Delsarte–Yudin bounds for 119 particles on the sphere S³ with the Coulomb repulsion 1/r

N = 119 classical particles lie on the unit sphere in ℝ⁴, and r is the chord between two. The energy E sums 1/r over all 7021 pairs, and E₀ is its minimum.

Bounds are rounded outwards (lower ones down, upper ones up). Gaps come from the printed bounds, and shares of the gap are rounded so that they add up.

With t = x·y = 1 − r²/2, a pair has f(t) = 1/(2 − 2t)^(1/2). The zonal polynomials of S³ are P₁ = t, P₂ = (4t² − 1)/3, P₃ = 2t³ − t, P₄ = (16t⁴ − 12t² + 1)/5, P₅ = (16t⁵ − 16t³ + 3t)/3, P₆ = (64t⁶ − 80t⁴ + 24t² − 1)/7, … By the addition theorem, each structure factor S_k = 1 + (2/119) Σ_pairs P_k(t) is a sum of squares. For h = Σ c_k P_k,
E = 7080.5 c₀ − 59.5 h(1) + Σ_pairs (f − h) + 59.5 Σ_(k≥1) c_k S_k,
so E₀ ≥ 7080.5 c₀ − 59.5 h(1) if h ≤ f and c₁, c₂, … ≥ 0.

Where should h touch f? The uniform moments are ⟨t^j⟩ = 0, 1/4, 0, 1/8, 0, 5/64, 0, 7/128, 0, … If S₁ to S_m vanished, a particle's 118 partners would have Σ t^j = 119⟨t^j⟩ − 1 = −1, 115/4, −1, 111/8, −1, 531/64, −1, 705/128, −1, … up to j = m. Rule m, the Gauss or Radau quadrature for these sums, puts w partners at each root t of a polynomial. As f's derivatives are nonnegative, its Hermite interpolant there is an h ≤ f. Each has c_k ≥ 0, and proves E₀ ≥ 59.5 Σ w f. The last column is the rule's own 1 + Σ w P_(m+1)(t), which no real configuration can make negative. The table skips some m, and its entries are calculated from the unrounded t and w.
m | polynomial | t (w) | f(t) | lower bound | S_(m+1)
1 | 118t + 1 | −0.008 (118) | 0.7041 | 4943 | −38
2 | (t + 1)(156t − 37) | −1 (23.43), 0.237 (94.57) | 0.5000, 0.8096 | 5252 | −42
3 | 152t² + 4t − 37 | −0.507 (58.44), 0.480 (59.56) | 0.5761, 0.9810 | 5479 | −22
4 | (t + 1)(222t² − 66t − 37) | −1 (8.3), −0.286 (65.22), 0.583 (44.48) | 0.5000, 0.6236, 1.095 | 5565 | −24
5 | 210t³ + 12t² − 101t − 2 | −0.713 (28.91), −0.020 (58.35), 0.676 (30.74) | 0.5403, 0.7002, 1.242 | 5631.0 | −14
7 | 1424t⁴ + 160t³ − 1008t² − 60t + 79 | −0.815 (15.71), −0.330 (41.44), 0.270 (42.48), 0.763 (18.38) | 0.5249, 0.6131, 0.8276, 1.452 | 5681.7 | −9.5
9 | 1024t⁵ + 240t⁴ − 928t³ − 144t² + 156t + 9 | −0.874 (9.06), −0.529 (27.5), −0.056 (37.69), 0.425 (30.46), 0.800 (13.29) | 0.5165, 0.5718, 0.6881, 0.9328, 1.579 | 5696.52 | −4.7
10 | (t + 1)(1344t⁵ − 80t⁴ − 1120t³ + 48t² + 168t − 3) | −1 (1.11), −0.792 (13.57), −0.429 (28.71), 0.018 (34.76), 0.458 (27.39), 0.805 (12.45) | 0.5000, 0.5282, 0.5915, 0.7135, 0.9604, 1.602 | 5698.137 | −1.7
11 | 256t⁶ + 192t⁵ − 240t⁴ − 160t³ + 48t² + 24t − 1 | −0.939 (3.35), −0.733 (14.53), −0.388 (27.84), 0.039 (33.37), 0.465 (26.61), 0.806 (12.31) | 0.5078, 0.5371, 0.6003, 0.7213, 0.9666, 1.606 | 5698.360 | 6.9
At m = 12, the rule has a root outside (−1, 1). Rule 11 has S₁₃ = 7.4, S₁₄ = −6.0, S₁₅ = −1.6, S₁₆ = 2.3, S₁₇ = 0.

For an explicit h of degree 5, round the nodes to −0.7, −0.7, 0, 0, 0.7, 0.7 (doubled where h is tangent). Calculated unrounded and shown to 5 decimals, f's divided differences are
order 0: 0.54233, 0.54233, 0.70711, 0.70711, 1.29099, 1.29099
order 1: 0.15951, 0.2354, 0.35355, 0.83413, 2.15166
order 2: 0.10842, 0.16879, 0.68653, 1.88219
order 3: 0.08624, 0.36982, 1.70808
order 4: 0.20255, 0.9559
order 5: 0.53811
h = 0.54233 + 0.15951(t + 0.7) + 0.10842(t + 0.7)² + 0.08624(t + 0.7)²t + 0.20255(t + 0.7)²t² + 0.53811(t + 0.7)²t²(t − 0.7)
= 0.70711 + 0.35355t + 0.14384t² + 0.10614t³ + 0.57923t⁴ + 0.53811t⁵
= 0.81547 + 0.57478 P₁ + 0.43369 P₂ + 0.32213 P₃ + 0.18101 P₄ + 0.1009 P₅.
Here f − h = (t + 0.7)²t²(t − 0.7)² f⁽⁶⁾(ξ)/720 ≥ 0, h(1) = 2.42798 and E₀ ≥ 5629.

Rule 11 violates S₁₄ ≥ 0. Linear programs go further, with h ≤ f proved in interval arithmetic.
degree | k > 11 held at S_k ≈ 0 | nearest shells t (w) with w ≥ 0.01, uncertified | lower bound | next S_k ≤ −0.002 (k ≤ 32) | seconds
14 | 14 | 0.05 (32.13), 0.467 (26.31), 0.806 (12.27) | 5698.403 | S₁₅ = −6.0 | 0.08
15 | 14, 15 | 0.099 (24.39), 0.473 (25.38), 0.807 (12.19) | 5698.484 | S₁₆ = −3.9 | 0.09
16 | 14, 15, 16 | 0.214 (13.21), 0.484 (23.18), 0.808 (12.07) | 5698.600 | S₁₇ = −2.1 | 0.07
17 | 13, 14, 15, 16, 17 | 0.299 (11.97), 0.497 (20.21), 0.808 (11.98) | 5698.674 | S₁₈ = −0.33 | 0.05
32 | 13, 14, 15, 16, 17, 18, 21, 22, 25, 26, 27, 28 | 0.308 (12.1), 0.499 (19.74), 0.808 (11.96) | 5698.684 | – | 0.1

The best of 1000 numerical descents has, numerically, 8 kinds of site, with t from −1 to 0.833. Its verified energy gives 5698.684 ≤ E₀ ≤ 5699.063. Random positions average 5959.6, so the correlation energy (the amount that the upper bound saves) is 260.5. Relative to the correlation energy, the gap is 290% at degree 1, 172% at 2, 84% at 3, 51% at 4, 26% at 5, 6.7% at 7, 0.98% at 9, 0.36% at 10, 0.27% at 11, 0.25% at 14, 0.22% at 15, 0.18% at 16, 0.15% at 17 and 0.15% at 32.

Of the remaining gap of 0.379, Σ (f − h) supplies 18.4% (all shares are uncertified, and from unrounded values). Here the trial's pairs are assigned to the relaxed optimum's nearest shell in t, for the first 7 of 12:
r | partners, relaxed | partners, trial | share of gap
0.619 | 12.0 | 11.9 | 16.7%
1.001 | 19.7 | 19.83 | 1.6%
1.176 | 12.1 | 11.9 | 0.1%
1.415 | 29.3 | 29.75 | under 0.1%
1.496 | 0.45 | 0 | 0%
1.618 | 11.9 | 11.9 | under 0.1%
1.732 | 19.5 | 19.83 | under 0.1%
The S_k supply 81.6%, with 27.3% from those that the next table leaves out. Forbidding P_k at degree 32 adds the last column to the relative gap. A 0 means zero within the solvers' tolerance.
k | c_k | relaxed S_k | trial S_k | share of gap | loss
1 | 0.619 | 0 | 3.9×10⁻⁷ | under 0.1% | 655%
2 | 0.527 | 0 | 2.8×10⁻⁵ | 0.2% | 249%
7 | 0.106 | 0 | 0.010 | 16.8% | 12%
8 | 0.0567 | 0 | 0.021 | 18.7% | 6.0%
9 | 0.0241 | 0 | 0.034 | 13.0% | 2.4%
10 | 0.00646 | 0 | 0.040 | 4.1% | 0.35%
11 | 0 | 0.29 | 0.046 | 0% | 0
12 | 0 | 8.9 | 9.0 | 0% | 0
13 | 0.00225 | 0 | 0.016 | 0.6% | 0.0062%
14 | 0.00395 | 0 | 0.014 | 0.9% | 0.082%

No slack term can exceed the gap, so a ground state has every r ≥ 0.33 (by interval bounds on the last f − h; the trial's least is 0.578) and S₁ ≤ 0.379/(59.5c₁) ≤ 0.011, or |Σx| ≤ 1.2.